Sturmian bounds for H₁₁¹⁰⁺ as a centred pentagonal prism

Nucleus 1 (charge 1) is at (0,0,0); nuclei 2–6 (charge 1) are at height z = 1.8, 2.55 from the z axis, at azimuths 0°, 72°, …, 288°; nuclei 7–11 (charge 1) are at height z = −1.8, 2.55 from the z axis, at azimuths 0°, 72°, …, 288°. They are held fixed. An electron in ℝ³, at distances r₁, …, r₁₁ from them, has H = −½Δ − 1/r₁ − … − 1/r₁₁ in atomic units. We enclose its ground energy E.

Bounds are rounded outwards (lower ones down, upper ones up), and the ratios Mv/v up for E's lower bound and down for its upper one. Gaps and percentages of −E come from the printed bounds.

The point group D₅h makes the sites within {2–11} equivalent. The table gives the distances Rᵢⱼ, the potential of the other charges Zⱼ, and ⟨H⟩ (rounded up) in each nucleus's own 1s orbital. Distances, overlaps and matrices are shown rounded, but used unrounded.
site | to 1 | to 2–11 | Σ Zⱼ/Rᵢⱼ | 1s energy
1 | – | 3.12 (×10) | 3.20 | −3.67
2 | 3.12 | 2.998 (×2), 3.6, 4.68 (×2), 4.85 (×2), 6.04 (×2) | 2.44 | −2.92
Site 1 gives E ≤ −3.67, and merging all 11 units of charge gives E ≥ −60.5.

In the inner product of −½Δ + k²/2, k/rᵢ = Σₙ Pᵢₙ/n, where Pᵢₙ projects on the n² Sturmians of shell n about site i (hydrogen orbitals, all with exponent k). So H ≥ −k²/2 exactly when K = Σ ZᵢPᵢₙ/n is at most k (Birman–Schwinger). Past shell N, replacing 1/n by 1/(N+1) raises K and gives a lower bound on E, while replacing it by 0 gives an upper bound. As Σₙ Pᵢₙ = 1, either leaves a finite matrix.

For N = 1, K ≤ 5.5 + ½Σ ZᵢPᵢ₁, and that sum's nonzero eigenvalues are those of Mᵢⱼ = S(Rᵢⱼ)Zⱼ, with the overlap S(R) = (1+kR)e^(−kR). For a positive v, the top one lies between the least and greatest (Mv)ᵢ/vᵢ (Collatz–Wielandt). At k = 6.1, S(2.998) = 2.2×10⁻⁷ and the rest are under 0.0005. With v = 1 the greatest ratio is 1.001. So K ≤ 5.5 + 1.001/2 ≤ 6.1, and E ≥ −18.605.
For the upper bound, K ≥ Σ ZᵢPᵢ₁. At k = 1.35, S(2.998) = 0.088, S(3.12) = 0.077, S(3.6) = 0.045, S(4.68) = 0.013, S(4.85) = 0.011 and S(6.04) = 0.0026. Here are M, with its columns summed over equivalent sites, and a v:
M | 1 | 2–11 | v | Mv/v
1 | 1 | 0.771 | 1 | 1.771
2 | 0.077 | 1.275 | 1 | 1.352
So K reaches 1.352 ≥ 1.35, and E ≤ −0.91125.

More shells, with k tuned, give these bounds in interval arithmetic. Only functions invariant under D₅h are needed, as the ground state is positive.
N | functions | tail 11/(N+1) | lower | upper | gap/(−E) | time
1 | 2 | 11/2 | −18.1 | −0.9 | 465% | 20 ms
2 | 6 | 11/3 | −9.39 | −1.41 | 216% | 10 ms
3 | 14 | 11/4 | −6.13 | −1.98 | 112% | 20 ms
4 | 26 | 11/5 | −4.56 | −2.53 | 55% | 10 ms
6 | 69 | 11/7 | −3.77 | −3.44 | 8.9% | 20 ms
8 | 144 | 11/9 | −3.721 | −3.676 | 1.2% | 40 ms
12 | 424 | 11/13 | −3.706 | −3.694 | 0.32% | 0.2 s
16 | 937 | 11/17 | −3.7030 | −3.6983 | 0.13% | 1.1 s
20 | 1753 | 11/21 | −3.7021 | −3.6996 | 0.068% | 4.1 s
From N = 12 to 20 the gap falls like N^−3.1. The upper bound passes site 1's −3.67 by N = 8. An uncertified Ritz calculation in 473 Gaussians gives −3.7011.

A cut only misprices the weight beyond it. Here, uncertified, are the N = 20 trial state's weights ⟨Pᵢₙ⟩ in percent, the Gaussians' ⟨1/rᵢ⟩ = −∂E/∂Zᵢ, and the same derivative of the N = 2 lower bound.
site | n=1 | 2 | 3 | 4 | 5 | 6 | 7 | n>7 | ⟨1/rᵢ⟩ | at N=2
1 | 40.5 | 35.4 | 16.2 | 5.7 | 1.5 | 0.3 | 0.1 | 0.3 | 1.02 | 2.20
2 | 0.5 | 1.9 | 6.7 | 17.8 | 29.3 | 26.8 | 11.8 | 5.2 | 0.322 | 1.66
So ⟨−½Δ⟩ ≈ −3.701 + 1.02 + 10×0.322 ≈ 0.54. Cutting only some sites from 12 shells to 2 drops the lower bound from −3.706 to −9.389 for {2–11} (154% of −E) and −3.723 for {1} (0.46%).

Taking one nucleus away, with the others fixed, releases its repulsion less the rise in E:
removed | N | new E | repulsion lost | net energy released
1 | 16 | [−2.9904, −2.9860] | [3.2037, 3.2038] | [2.4876, 2.4946]
2 | 8 | [−3.414, −3.373] | [2.4357, 2.4358] | [2.106, 2.151]
Losing nucleus 1 provably releases most among these.